Density-matrix conditions for a 12-site piece of the square lattice in the Hubbard model

The sites, with one orbital each, lie on a square grid:

 1   2       3   4
 5   6   7   8   9
    10  11  12

The 15 nearest-neighbour bonds are 1–2, 3–4, 5–6–7–8–9, 10–11–12, 1–5, 2–6, 3–8, 4–9, 6–10, 7–11 and 8–12. The Hamiltonian is H = −t Σ hᵢⱼ + U Σ nᵢ↑nᵢ↓, where hᵢⱼ = Σσ (c†ᵢσ cⱼσ + h.c.) hops along a bond. Here t = 1 and U = 8, so energies are in units of t.

We bound E₀, the lowest energy of this finite lattice model with six electrons and any spin, by minimizing ⟨H⟩ under conditions that every two-electron density matrix obeys. The dual solutions are verified in interval arithmetic.

Bounds are rounded outwards (lower ones down, upper ones up). Gaps, gains and their percentages come from the printed numbers.

The one-electron levels are ±2.739, ±2.136, ±1.544, ±0.662, ±0.334 and 0 (twice), so six free electrons close a shell below a gap of 0.882. The best determinant found, which breaks spin symmetry with |n↑ − n↓| up to 0.69, gives E₀ ≤ −8.027 and a Lanczos vector of spin 0 over 48,400 determinants gives E₀ ≤ −10.140, a correlation energy of 2.113.

Averaged over spin rotations and the eight permutations of the sites that preserve H, the one- and two-electron density matrices have 1528 distinct entries, which fix ⟨H⟩ and are tied by ⟨Σnᵢ⟩ = 6 and ⟨c†c(Σnᵢ − 6)⟩ = 0. Condition D asks for ⟨A†A⟩ ≥ 0 for every combination A of products cc, which gives blocks of 78 singlet and 66 triplet pairs. Alone, it lets all 15 electron pairs take the ground state of two electrons with the one-body terms divided by 5. That energy is at least −1.0055 for a singlet and −0.9750 for a triplet, so E₀ ≥ 15×(−1.0055) = −15.0825. This puts 5.07 electrons in one orbital.

Q does the same for c†c†, and G for c†c less a constant, with 144 charge and 144 spin operators. T1 and T2 ask for ⟨A†A + AA†⟩ ≥ 0 with A made of ccc or of c†cc, in which three-electron terms cancel. Here their terms lie on at most two sites or on one of the 26 connected triples. Symmetry splits the blocks further.

conditions | largest block | seconds | E₀ ≥ | gap/correlation energy
DQ | 33 | 1.8 | −11.798 | 78%
DG | 54 | 3.8 | −10.457 | 15%
DQG | 54 | 4.4 | −10.410 | 13%
DQG + T1 | 66 | 6.3 | −10.387 | 12%
DQG + T2 terms within a bond | 54 | 5.0 | −10.407 | 13%
DQG + T2 terms on any two sites | 150 | 8.8 | −10.360 | 10%
DQG + T1 + T2 | 204 | 14 | −10.259 | 5.6%

The optima found violate the missing conditions by these lowest eigenvalues, for A with a unit vector of coefficients over distinct products of spin orbitals.

optimum | Q (singlet, triplet) | G (charge, spin) | T1 (spin ½, 3/2) | T2 (spin ½, 3/2)
D | −1.9, −1.9 | −3.3, −10 | −1.5, −1.1 | −5.2, −5.2
DQ | imposed | −0.13, −0.26 | −0.045, −0.0029 | −0.23, −0.22
DG | −0.078, ≥ 0 | imposed | −0.031, ≥ 0 | −0.028, −0.0063
DQG | imposed | imposed | −0.013, ≥ 0 | −0.021, −0.0044
DQG + T1 | imposed | imposed | imposed | −0.020, −0.0047

A most violated T2 operator at the DQG optimum has 4%, 66% and 30% of its weight on one, two and three sites. Of the 0.151 that T1 and T2 gain together, T1 alone brings 15% and T2 within bonds 2%. Taking one block out of DQG lowers its unrounded bound by 5.185 for D's singlets, 0.495 for G's spin block, 0.054 for G's charge block, 0.047 for Q's singlets and 0.022 for D's triplets, and by under 0.001 for Q's triplets. Some of the uncertified optimal moments compare with the symmetry-averaged trial state's as follows.

moment | DQ | DQG | all five | trial state
⟨n₁⟩ | 0.514 | 0.511 | 0.512 | 0.516
⟨n₂⟩ | 0.494 | 0.486 | 0.489 | 0.501
⟨n₆⟩ | 0.579 | 0.567 | 0.555 | 0.545
⟨n₇⟩ | 0.476 | 0.477 | 0.480 | 0.473
⟨n₁₀⟩ | 0.393 | 0.436 | 0.439 | 0.423
⟨n₁↑n₁↓⟩ | 0.002 | 0.007 | 0.009 | 0.010
⟨n₂↑n₂↓⟩ | 0.001 | 0.005 | 0.007 | 0.008
⟨n₆↑n₆↓⟩ | 0.004 | 0.016 | 0.018 | 0.019
⟨n₇↑n₇↓⟩ | 0.001 | 0.006 | 0.008 | 0.009
⟨n₁₀↑n₁₀↓⟩ | 0.0004 | 0.003 | 0.004 | 0.005
⟨h₁₂⟩ | 0.922 | 0.842 | 0.846 | 0.862
⟨h₂₆⟩ | 0.829 | 0.749 | 0.754 | 0.761
⟨h₆₇⟩ | 0.596 | 0.593 | 0.587 | 0.549
⟨h₆,₁₀⟩ | 0.649 | 0.655 | 0.637 | 0.603
⟨h₇,₁₁⟩ | 0.882 | 0.773 | 0.785 | 0.808
⟨S₁·S₂⟩ | −0.154 | −0.090 | −0.098 | −0.107
⟨S₂·S₆⟩ | −0.140 | −0.088 | −0.082 | −0.081
⟨S₆·S₇⟩ | −0.068 | −0.049 | −0.047 | −0.040
⟨S₆·S₁₀⟩ | −0.072 | −0.060 | −0.054 | −0.049
natural occupation 2 | 1.937 | 1.802 | 1.790 | 1.765
natural occupation 3 | 1.760 | 1.565 | 1.621 | 1.734
natural occupation 4 | 0.063 | 0.176 | 0.160 | 0.123
natural occupation 5 | 0.063 | 0.148 | 0.135 | 0.117

As U varies, the first three rungs give these lower bounds.

U | best determinant | trial spin | E₀ ≤ | DQ | DG | DQG | last gap/correlation energy
−4 | −17.018 | 0 | −18.136 | −61.630 | −18.376 | −18.369 | 21%
1 | −12.0598 | 0 | −12.1517 | −12.363 | −12.1640 | −12.1607 | 9.8%
2 | −11.287 | 0 | −11.625 | −12.147 | −11.671 | −11.659 | 10%
4 | −9.774 | 0 | −10.900 | −11.946 | −11.041 | −11.011 | 9.9%
8 | −8.027 | 0 | −10.140 | −11.798 | −10.457 | −10.410 | 13%
16 | −7.415 | 0 | −9.550 | −11.706 | −10.059 | −10.005 | 21%